Free energy of the spin-½ transverse-field Ising ferromagnet on the trellis lattice with two types of bond at T = 2

The infinite trellis lattice has sites A and B in each cell (x,y). With a bare letter meaning cell 0, the bonds of type 1 are the translates of A–A(1,0), A–B, A–B(−1,0) and B–B(1,0); those of type 2 are the translates of A–B(0,−1). Each site has Pauli matrices X, Y, Z, and H is the sum of −XᵢXⱼ over bonds of type 1, −(1/2) XᵢXⱼ over bonds of type 2 and −3 Zᵢ over sites. Bound f = −T ln tr e^(−H/T) per site.

Bounds are rounded outwards (lower ones down, upper ones up). Gaps and their scale Δ come from the printed numbers, and Δ is rounded up.

Cover the lattice with copies of a tile of N sites. The product of their Gibbs states gives Nf ≤ −T ln tr e^(−H_tile/T) + ⟨cut bonds⟩ (Gibbs–Bogoliubov).

The tile 1 = A, 2 = B has these levels.
even number of ↓: on ↑↑, ↓↓, [−6, −1; −1, 6] gives −√37, √37
odd number of ↓: on ↑↓, ↓↑, [0, −1; −1, 0] gives −1, 1
The trace is e^(3.04138) + e^(1/2) + e^(−1/2) + e^(−3.04) ≈ 23.237, and the cut bonds average zero, so f ≤ −3.1457.

The tile 1 = A(−1,0), 2 = B(−1,0), 3 = A, 4 = B, repeated by (2,0) and (0,1), has these levels.
even number of ↓: the characteristic polynomial has the factor E⁵ + E⁴ − 162E³ − 130E² + 1169E − 15, and the levels are −12.516, −3.204, −1, 0.013, 1 (×2), 2.357, 12.350
odd number of ↓: the characteristic polynomial has the factor E⁴ + 2E³ − 88E² − 74E + 1311, and the levels are −9.051, −√37, −5, −4.690, 3.979, √37, 7, 7.762
With them unrounded, the trace is e^(6.258) + e^(4.53) + e^(3.04) + e^(5/2) + e^(2.34) + … ≈ 667.541, so f ≤ −3.2518.

These are the bounds from the tiles found to keep the most squared coupling, with times that leave out that search.
N | bonds kept | f ≤ | time
2 | 1 of 5 | −3.1457 | <0.01 s
4 | 5 of 10 | −3.2518 | <0.01 s
6 | 9 of 15 | −3.2936 | <0.01 s
8 | 13 of 20 | −3.3150 | 0.02 s
10 | 17 of 25 | −3.3278 | 0.2 s

Now order the sites by y, then x, then letter. Give each a shield, a few earlier sites, and let h be its bonds to earlier sites plus its field. By strong subadditivity, f is at least the mean over sites of ⟨h⟩ − T[S(site and shield) − S(shield)]. Each term alone is at least −T ln λmax(R), where R is e^(−h/T) traced over the site.
A has the earlier neighbours B(−1,0), A(−1,0), B(0,−1), and R has eigenvalues 4.794 (×4), 5.537 (×2), 7.189 (×2). Its shield then grows by B(1,−1).
B has the earlier neighbours A, B(−1,0), and R has eigenvalues 4.705 (×2), 6.231 (×2). Its shield then grows by B(1,−1), B(2,−1).
So −ln(7.189 × 6.231) gives f ≥ −3.81. The Markov entropy decomposition instead minimizes that mean over density matrices that agree wherever their images under H's symmetries overlap, with shields grown to k sites. Its gap to the best tiling's f ≤ −3.3278 is given relative to Δ = 2.05, the most that the best lower bound lets f lie below −T ln 2.
k | unknown averages | f ≥ | gap/Δ | time
2 | 63 | −3.4673 | 6.8% | 0.1 s
3 | 101 | −3.4496 | 5.9% | 0.1 s
4 | 412 | −3.4299 | 5.0% | 0.9 s

These are some uncertified averages in the density matrices that attain those bounds, with a dash where none of them holds the sites.
average | k = 2 | k = 3 | k = 4
⟨XX⟩ on A, A(1,0) | 0.405 | 0.403 | 0.396
⟨XX⟩ on A, B | 0.434 | 0.424 | 0.417
⟨XX⟩ on A, B(0,−1) | 0.408 | 0.357 | 0.281
⟨Z⟩ on A | 0.726 | 0.729 | 0.739
⟨XX⟩ on B(−1,0), B(0,−1) | 0.498 | 0.363 | 0.253
⟨XX⟩ on A(−1,0), B(0,−1) | 0.493 | 0.488 | 0.301
⟨XX⟩ on B(−1,0), B(1,−1) | – | 0.448 | 0.312

For comparison, the high-temperature series −T ln 2 − (89/16)T⁻¹ − T⁻² + (4673/384)T⁻³ is no bound. It is set beside the bounds on f here.
T | k = 3 ≥ | tiles ≤ | series
8 | −6.257 | −6.203 | −6.232
4 | −4.084 | −3.994 | −4.036
2 | −3.450 | −3.327 | −2.896
1 | −3.361 | −3.209 | 4.914
1/2 | −3.380 | −3.194 | 81.883